Delsarte–Yudin bounds for 45 particles on the sphere S⁴ with the Yukawa repulsion exp(−1.5r)/r

N = 45 classical particles lie on the unit sphere in ℝ⁵, and r is the chord between two. The energy E sums exp(−1.5r)/r over all 990 pairs, and E₀ is its minimum.

Bounds are rounded outwards (lower ones down, upper ones up). Gaps come from the printed bounds, and shares of the gap are rounded so that they add up.

Write exp(−1.5r)/r as f(t), with t = x·y = 1 − r²/2. The zonal polynomials of S⁴ are P₁ = t, P₂ = (5t² − 1)/4, P₃ = (7t³ − 3t)/4, P₄ = (21t⁴ − 14t² + 1)/8, P₅ = (33t⁵ − 30t³ + 5t)/8, P₆ = (429t⁶ − 495t⁴ + 135t² − 5)/64, … By the addition theorem, each structure factor S_k = 1 + (2/45) Σ_pairs P_k(t) is a sum of squares. For h = Σ c_k P_k,
E = 1012.5 c₀ − 22.5 h(1) + Σ_pairs (f − h) + 22.5 Σ_(k≥1) c_k S_k,
so E₀ ≥ 1012.5 c₀ − 22.5 h(1) if h ≤ f and c₁, c₂, … ≥ 0.

Where should h touch f? The uniform moments are ⟨t^j⟩ = 0, 1/5, 0, 3/35, 0, 1/21, … If S₁ to S_m vanished, a particle's 44 partners would have Σ t^j = 45⟨t^j⟩ − 1 = −1, 8, −1, 20/7, −1, 8/7, … up to j = m. Rule m, the Gauss or Radau quadrature for these sums, puts w partners at each root t of a polynomial. As f's derivatives are nonnegative, its Hermite interpolant there is an h ≤ f. Each has c_k ≥ 0, and proves E₀ ≥ 22.5 Σ w f. The last column is the rule's own 1 + Σ w P_(m+1)(t), which no real configuration can make negative. All entries are calculated from the unrounded t and w.
m | polynomial | t (w) | f(t) | lower bound | S_(m+1)
1 | 44t + 1 | −0.023 (44) | 0.08183 | 81.0 | −10
2 | (t + 1)(43t − 7) | −1 (7.02), 0.163 (36.98) | 0.02489, 0.1109 | 96.2 | −10
3 | 39t² + 4t − 7 | −0.478 (20.53), 0.375 (23.47) | 0.04412, 0.1674 | 108.76 | −3.5
4 | (t + 1)(49t² − 6t − 7) | −1 (1.88), −0.322 (23.29), 0.444 (18.84) | 0.02489, 0.05368, 0.1950 | 111.83 | −2.6
5 | 35t³ + 14t² − 11t − 2 | −0.725 (7.12), −0.162 (21.26), 0.487 (15.62) | 0.03320, 0.06665, 0.2159 | 113.097 | 0.66
At m = 6 the rule needs w = −1.5 at t = −1. Rule 5 has S₇ = 3.9, S₈ = 1.3, S₉ = −1.2, S₁₀ = 1.1, S₁₁ = 1.4.

For an explicit h of degree 5, round the nodes to −0.7, −0.7, −0.2, −0.2, 0.5, 0.5 (doubled where h is tangent). Calculated unrounded and shown to 6 decimals, f's divided differences are
order 0: 0.034124, 0.034124, 0.063195, 0.063195, 0.22313, 0.22313
order 1: 0.037796, 0.058142, 0.08752, 0.228478, 0.557825
order 2: 0.040693, 0.058755, 0.201369, 0.470496
order 3: 0.036125, 0.118845, 0.384467
order 4: 0.068934, 0.221352
order 5: 0.127015
h = 0.034124 + 0.037796(t + 0.7) + 0.040693(t + 0.7)² + 0.036125(t + 0.7)²(t + 0.2) + 0.068934(t + 0.7)²(t + 0.2)² + 0.127015(t + 0.7)²(t + 0.2)²(t − 0.5)
= 0.084167 + 0.126439t + 0.136414t² + 0.184338t³ + 0.234053t⁴ + 0.127015t⁵
= 0.131512 + 0.235682 P₁ + 0.23396 P₂ + 0.171318 P₃ + 0.089163 P₄ + 0.030792 P₅.
Here f − h = (t + 0.7)²(t + 0.2)²(t − 0.5)² f⁽⁶⁾(ξ)/720 ≥ 0, h(1) = 0.892427 and E₀ ≥ 113.07.

Rule 5 violates S₉ ≥ 0. Linear programs go further, with h ≤ f proved in interval arithmetic.
degree | k > 5 held at S_k ≈ 0 | nearest shells t (w) with w ≥ 0.01, uncertified | lower bound | next S_k ≤ −0.002 (k ≤ 20) | seconds
9 | 9 | −0.423 (7.4), −0.092 (16.81), 0.494 (14.99) | 113.211 | – | 0.06

The best of 1000 numerical descents has, numerically, 23 kinds of site, with t from −0.885 to 0.616. Its verified energy gives 113.211 ≤ E₀ ≤ 113.528. Random positions average 145.42, so the correlation energy (the amount that the upper bound saves) is 31.89. Relative to the correlation energy, the gap is 102% at degree 1, 54% at 2, 15% at 3, 5.3% at 4, 1.4% at 5 and 0.99% at 9.

Of the remaining gap of 0.317, Σ (f − h) supplies 70.9% (all shares are uncertified, and from unrounded values). Here the trial's pairs are assigned to the relaxed optimum's nearest shell in t:
r | partners, relaxed | partners, trial | share of gap
1.006 | 15.0 | 15.56 | 56.6%
1.478 | 16.8 | 14.76 | 8.7%
1.687 | 7.40 | 9.02 | 1.6%
1.884 | 4.80 | 4.67 | 4.0%
The S_k supply 29.1%. Forbidding P_k at degree 9 adds the last column to the relative gap. A 0 means zero within the solvers' tolerance.
k | c_k | relaxed S_k | trial S_k | share of gap | loss
1 | 0.235 | 0 | 2.9×10⁻⁷ | under 0.1% | 233%
2 | 0.233 | 0 | 2.5×10⁻⁵ | 0.1% | 89%
3 | 0.170 | 0 | 0.0018 | 2.1% | 44%
4 | 0.0892 | 0 | 0.0091 | 5.8% | 13%
5 | 0.0323 | 0 | 0.027 | 6.2% | 3.6%
6 | 0 | 1.0 | 1.4 | 0% | 0
7 | 0 | 3.2 | 2.7 | 0% | 0
8 | 0 | 1.2 | 0.74 | 0% | 0
9 | 0.00480 | 0 | 0.44 | 14.9% | 0.36%

No slack term can exceed the gap, so a ground state has every r ≥ 0.49 (by interval bounds on the last f − h; the trial's least is 0.876) and S₁ ≤ 0.317/(22.5c₁) ≤ 0.060, or |Σx| ≤ 1.7.